Bounds from closed walks for the Hubbard model on a branched chain with three sites per cell at n = 1

Spin-½ electrons move on an infinite one-dimensional lattice with sites A, B and C in each cell. Each cell's bonds, with the far end's cell offset in brackets, are of three types:
  α: A–B
  β: A–C
  γ: B–B(1)
Coordination numbers are 2 for A, 3 for B, and 1 for C.

  H = −Σ_bonds t T_ij + Σ_sites U d_i,

with T_ij = Σ_σ (c†_iσ c_jσ + h.c.), n_i = n_i↑ + n_i↓ and d_i = n_i↑ n_i↓. Here t = 1 and U = 8. There is n = 1 electron per site, and e is the ground-state energy per site. What do closed walks prove about e and ⟨d⟩?

Bounds are rounded outwards (lower ones down, upper ones up). Gaps come from the printed bounds, as does the percentage after “at least”, which is rounded down.

The Langer–Mattis bound. The lattice is bipartite, so averaging over particle–hole conjugation makes every ⟨n_iσ⟩ = ½. Then b_iσ = (2n_i,−σ − 1)c_iσ has {b, b†} = 1 and ⟨{c, b†}⟩ = 0, so c and b obey Pauli's principle as two orbitals would. Since d = (c†b + b†c)/4 + n_σ/2, H is quadratic in them apart from U/4 per site, and a level ε of the hopping matrix gives the block [[ε, 1], [1, 0]] for each spin. Filling the negative levels gives
  e ≥ 2 − avg √(ε² + 4),
where avg is the mean over that matrix's spectrum. The Fermi sea in a staggered magnetic field ±Δ has ⟨d_i⟩ = ¼ − m_i², m_i being its staggered shift of ⟨n_i↑⟩. With |U|m² ≥ 2Δm − Δ²/|U|,
  e ≤ 2 + Δ²/8 − avg √(ε² + Δ²).

At wave number k the levels solve ε³ + (2 cos k)ε² − 2ε − 2 cos k = 0. Let w count the walks of j steps to each site. Then Σw², averaged over the start, is M_2j = avg ε^2j.
  From A, by j:
    1: 1 on B, C. Σw² = 2.
    2: 2 on A; 1 on B(−1), B(1). Σw² = 6.
    3: 4 on B; 2 on C; 1 on B(−2), A(−1), A(1), B(2). Σw² = 24.
    4: 6 on B(−1), A, B(1); 1 on B(−3), A(−2), C(−1), C(1), A(2), B(3). Σw² = 114.
    5: 18 on B; 8 on B(−2), B(2); 7 on A(−1), A(1); 6 on C; 1 on B(−4), A(−3), C(−2), C(2), A(3), B(4). Σw² = 592.
    6: 33 on B(−1), B(1); 24 on A; 10 on B(−3), B(3); 9 on A(−2), A(2); 7 on C(−1), C(1); 1 on B(−5), A(−4), C(−3), C(3), A(4), B(5). Σw² = 3220.
  From B, by j:
    1: 1 on B(−1), A, B(1). Σw² = 3.
    2: 3 on B; 1 on B(−2), A(−1), C, A(1), B(2). Σw² = 14.
    3: 5 on B(−1), B(1); 4 on A; 1 on B(−3), A(−2), C(−1), C(1), A(2), B(3). Σw² = 72.
    4: 14 on B; 7 on B(−2), B(2); 6 on A(−1), A(1); 4 on C; 1 on B(−4), A(−3), C(−2), C(2), A(3), B(4). Σw² = 388.
    5: 27 on B(−1), B(1); 18 on A; 9 on B(−3), B(3); 8 on A(−2), A(2); 6 on C(−1), C(1); 1 on B(−5), A(−4), C(−3), C(3), A(4), B(5). Σw² = 2150.
    6: 72 on B; 44 on B(−2), B(2); 33 on A(−1), A(1); 18 on C; 11 on B(−4), B(4); 10 on A(−3), A(3); 8 on C(−2), C(2); 1 on B(−6), A(−5), C(−4), C(4), A(5), B(6). Σw² = 12134.
  From C, by j:
    1: 1 on A. Σw² = 1.
    2: 1 on B, C. Σw² = 2.
    3: 2 on A; 1 on B(−1), B(1). Σw² = 6.
    4: 4 on B; 2 on C; 1 on B(−2), A(−1), A(1), B(2). Σw² = 24.
    5: 6 on B(−1), A, B(1); 1 on B(−3), A(−2), C(−1), C(1), A(2), B(3). Σw² = 114.
    6: 18 on B; 8 on B(−2), B(2); 7 on A(−1), A(1); 6 on C; 1 on B(−4), A(−3), C(−2), C(2), A(3), B(4). Σw² = 592.
So M_2 = (2 + 3 + 1)/3 = 2, M_4 = (6 + 14 + 2)/3 = 22/3, M_6 = (24 + 72 + 6)/3 = 34, M_8 = (114 + 388 + 24)/3 = 526/3, M_10 = 952 and M_12 = 15946/3.

In x = ε², the square root has negative even derivatives and positive odd ones. So Gauss's quadrature overestimates its mean, and Radau's, with an extra node at x = 0, underestimates it.
  One Gauss node, at M_2: e ≥ 2 − √(2 + 4) ≥ −0.4495.
  One Radau node, at M_4/M_2 = 11/3 with weight M_2²/M_4 = 6/11, and Δ = 3.8: 2 + 1.805 − (5/11) × 3.8 − (6/11)√(11/3 + 14.44) gives e ≤ −0.2432.
More nodes are zeros of the orthogonal polynomials P_(j+1) = εP_j − a_j P_(j−1), with a_j = 2, 5/3, 32/15, 1.325, 585/424, 2299/1378. Each sum is of weight × square root, and its bound is certified from unrounded values.
  Gauss, to M_6: 15x² − 87x + 64 = 0 at 0.86448 and 4.93552; 0.72107 × 2.20556 + 0.27893 × 2.98923 ≈ 2.42415, so e ≥ −0.4242.
  Radau, to M_8, Δ = 3.8: 8x² − 57x + 73 = 0 at 1.67401 and 5.45099; 0.24201 × 3.80000 + 0.56442 × 4.01423 + 0.19357 × 4.45993 ≈ 4.04866, so e ≤ −0.2436.
  Gauss, to M_10: 212x³ − 1803x² + 3631x − 1248 = 0 at 0.43145, 2.40867 and 5.66460; 0.46689 × 2.10510 + 0.37510 × 2.53154 + 0.15801 × 3.10879 ≈ 2.42365, so e ≥ −0.4237.
  Radau, to M_12, Δ = 3.8: 208x³ − 2116x² + 6035x − 4391 = 0 at 1.11706, 3.26129 and 5.79472; 0.17452 × 3.80000 + 0.48070 × 3.94424 + 0.21112 × 4.20729 + 0.13366 × 4.49830 ≈ 4.04866, so e ≤ −0.2436.
Walks of 16, 24 or 32 steps give −0.4237 ≤ e ≤ −0.2436, in <0.1 s. By Radau's rule the lower formula is at most −0.4236.

Anderson's bound instead spreads one cell of H − μN over equivalent terms of an operator h on the sites A0 B0 C0 A1 B1 C1, numbered from 1, and takes its lowest level over all particle numbers. Sites are named by position, so B1 is site B of cell 1. The best weights, at μ = 4.81, round to
  h = −(T_12 + T_45)/2 − (T_13 + T_46)/2 − T_25 + 8(d_1 + d_4)/2 + 8(d_2 + d_5)/2 + 8(d_3 + d_6)/2 − 4.81(n_1 + n_4)/2 − 4.81(n_2 + n_5)/2 − 4.81(n_3 + n_6)/2.
With 0, 1, 2, … electrons the lowest levels are about 0.00, −3.65, −6.79, −9.60, −12.02, −14.09, −15.871, −14.90, −13.64, −12.03, −10.03, −7.70, −4.86. The proved minimum gives e ≥ [−15.8706 + 4.81 × 3]/3 = −0.4802.
Below, U varies, and the best bounds' gap is relative to |upper bound|.
U | Langer–Mattis | cluster | upper bound | gap
2 | −0.8769 | −1.0328 | −0.7554 | 16%
4 | −0.6585 | −0.7655 | −0.4567 | 44%
8 | −0.4237 | −0.4802 | −0.2436 | 74%
16 | −0.2375 | −0.2638 | −0.1241 | 91%
32 | −0.1233 | −0.1358 | −0.0623 | 98%
The cluster is better in no row. At large U the two formulas tend to −4/|U| and −2/|U|.

At U = 8, a matrix-product state of bond dimension 100 improves the upper bound to −0.3254, so at least 45% of the gap between the two 32-step bounds lies on the upper side. Thus −0.4237 ≤ e ≤ −0.3254. The lower bound comes from walks of 32 steps, by a separate certificate that is not shown. Since e is concave in U with slope ⟨d⟩, the chord to U = 16 gives ⟨d⟩ ≥ (−0.2375 + 0.3254)/8 ≥ 0.010, and that to U = 4 gives ⟨d⟩ ≤ (−0.3254 + 0.6585)/4 ≤ 0.084. Uncertified, the lower formula's slope is 0.040, and the best trial state has 0.036.